The order of the levels of a Woods–Saxon well

In the continuum in three dimensions, H = −21∇² + V(r), in MeV and fm, with V(r) = −50/(1 + e^((r − 7)/0.8)). A level's label starts with its number of radial nodes plus one. In what order do the lowest levels come, and how short a proof does each step have?

Bounds are rounded outwards (lower ones down, upper ones up), and each staircase's heights away from the curve that it bounds, sometimes with an extra margin. Gaps between levels come from the printed numbers.

At a fixed energy ε, the reduced radial function obeys w″ = Qw, with Q = ℓ(ℓ + 1)/r² + (V − ε)/21. By Sturm's theorem its zeros count the sector's levels below ε, and raising Q can only remove zeros. So a staircase above Q can prove that one level is below ε, and a staircase below Q that the next is above. The table lists consecutive levels from a validated integration, with the running number of states, not counting spin. It then gives the gap to the next level, between the middles of their intervals and relative to the lower one's binding energy, a separating ε, and the fewest steps found for the two staircases, with at most 60 each and round radii.

level | E between | states | gap | ε | steps
1s | −44.62 and −44.61 | 1 | 11% | −43 | 4 + 2
1p | −39.64 and −39.63 | 4 | 15% | −37 | 8 + 4
1d | −33.79 and −33.78 | 9 | 5.2% | −32.9 | 25 + 11
2s | −32.02 and −32.01 | 10 | 15% | −30 | 7 + 5
1f | −27.21 and −27.20 | 17 | 9.3% | −26 | 21 + 26
2p | −24.68 and −24.67 | 20 | 19% | −22 | 16 + 9
1g | −20.02 and −20.01 | 29 | 15% | −19 | 25 + 21
2d | −17.06 and −17.05 | 34 | 6.2% | – | none found
3s | −16.01 and −16.00 | 35 | – | – | –

Two of these pairs of staircases are written out below. On a step of height ±k², let a be k times its length. Then y = w′/w becomes k(y + k tanh a)/(k + y tanh a) for +k², and k(y − k tan a)/(k + y tan a) for −k². w starts at zero, and the last step adds a zero if it's entered with y < −k. A wall is an infinitely high step, which starts w at zero or ends the count. Each row gives the radius where a step ends, its height (proved in interval arithmetic), a, the new y and the zeros so far. The proof itself uses unrounded a and y.

For 1d < −32.9, Q = 6/r² + 47/30 − 50/(21(1 + e^(1.25(r − 7)))), and a staircase above Q must give at least one zero:
r | height | a | y | zeros
0.93 | wall | – | ∞ | 0
1.45 | 6.125 | 1.287 | 2.883 | 0
1.85 | 2.042 | 0.5716 | 1.773 | 0
2.15 | 0.943 | 0.2913 | 1.350 | 0
2.45 | 0.49 | 0.2100 | 1.068 | 0
2.7 | 0.194 | 0.1101 | 0.8821 | 0
2.95 | 0.02 | 0.03536 | 0.7268 | 0
3.2 | −0.109 | 0.08254 | 0.5918 | 0
3.4 | −0.207 | 0.09099 | 0.4919 | 0
3.6 | −0.269 | 0.1037 | 0.3985 | 0
3.9 | −0.317 | 0.1689 | 0.2699 | 0
4.2 | −0.371 | 0.1827 | 0.1455 | 0
4.9 | −0.403 | 0.4444 | −0.1414 | 0
5.2 | −0.365 | 0.1812 | −0.2634 | 0
5.4 | −0.324 | 0.1138 | −0.3468 | 0
5.6 | −0.27 | 0.1039 | −0.4310 | 0
5.8 | −0.201 | 0.08967 | −0.5159 | 0
6 | −0.117 | 0.06841 | −0.6015 | 0
6.2 | −0.017 | 0.02608 | −0.6877 | 0
6.4 | 0.097 | 0.06229 | −0.7747 | 0
6.7 | 0.29 | 0.1616 | −0.8946 | 0
7 | 0.499 | 0.2119 | −1.016 | 0
7.4 | 0.778 | 0.3528 | −1.175 | 0
8.2 | 1.222 | 0.8844 | −1.590 | 0
∞ | 1.604 | – | k ≈ 1.266 | 1

For 2s > −32.9, Q = 47/30 − 50/(21(1 + e^(1.25r − 8.75))), and a staircase below Q must give at most one zero:
r | height | a | y | zeros
4.3 | −0.814 | 3.880 | 0.9922 | 1
4.9 | −0.736 | 0.5147 | 0.3065 | 1
5.3 | −0.654 | 0.3235 | 0.03136 | 1
5.6 | −0.561 | 0.2247 | −0.1385 | 1
5.9 | −0.462 | 0.2039 | −0.2913 | 1
6.2 | −0.334 | 0.1734 | −0.4306 | 1
6.5 | −0.174 | 0.1251 | −0.5551 | 1
6.8 | 0.015 | 0.03674 | −0.6606 | 1
7.3 | 0.228 | 0.2387 | −0.8119 | 1
8 | 0.596 | 0.5404 | −0.8957 | 1
∞ | 1.036 | – | k ≈ 1.018 | 1

For 2p < −22, Q = 2/r² + 22/21 − 50/(21(1 + e^(1.25r − 8.75))), and a staircase above Q must give at least two zeros:
r | height | a | y | zeros
0.46 | wall | – | ∞ | 0
0.85 | 8.12 | 1.111 | 3.542 | 0
1.2 | 1.44 | 0.4200 | 1.850 | 0
1.5 | 0.06 | 0.07348 | 1.202 | 0
1.85 | −0.44 | 0.2322 | 0.7318 | 0
2.25 | −0.74 | 0.3441 | 0.3246 | 0
2.75 | −0.93 | 0.4822 | −0.1532 | 0
5.1 | −1.05 | 2.408 | 0.6790 | 1
5.5 | −0.95 | 0.3899 | 0.2165 | 1
5.9 | −0.79 | 0.3555 | −0.1041 | 1
6.2 | −0.64 | 0.2400 | −0.3098 | 1
6.5 | −0.45 | 0.2012 | −0.4931 | 1
6.9 | −0.17 | 0.1649 | −0.7013 | 1
7.3 | 0.12 | 0.1386 | −0.9061 | 1
8.1 | 0.6 | 0.6197 | −1.348 | 1
∞ | 1.06 | – | k ≈ 1.030 | 2

For 1g > −22, Q = 20/r² + 22/21 − 50/(21(1 + e^(1.25r − 8.75))), and a staircase below Q must give no zeros:
r | height | a | y | zeros
2.85 | 1.142 | 3.046 | 1.073 | 0
3.5 | 0.328 | 0.3723 | 0.7662 | 0
4 | −0.029 | 0.08515 | 0.5431 | 0
4.5 | −0.246 | 0.2480 | 0.3269 | 0
6 | −0.368 | 0.9099 | −0.2678 | 0
6.5 | −0.248 | 0.2490 | −0.4569 | 0
7 | −0.03 | 0.08660 | −0.6121 | 0
7.7 | 0.265 | 0.3603 | −0.7371 | 0
∞ | 0.684 | – | k ≈ 0.8270 | 0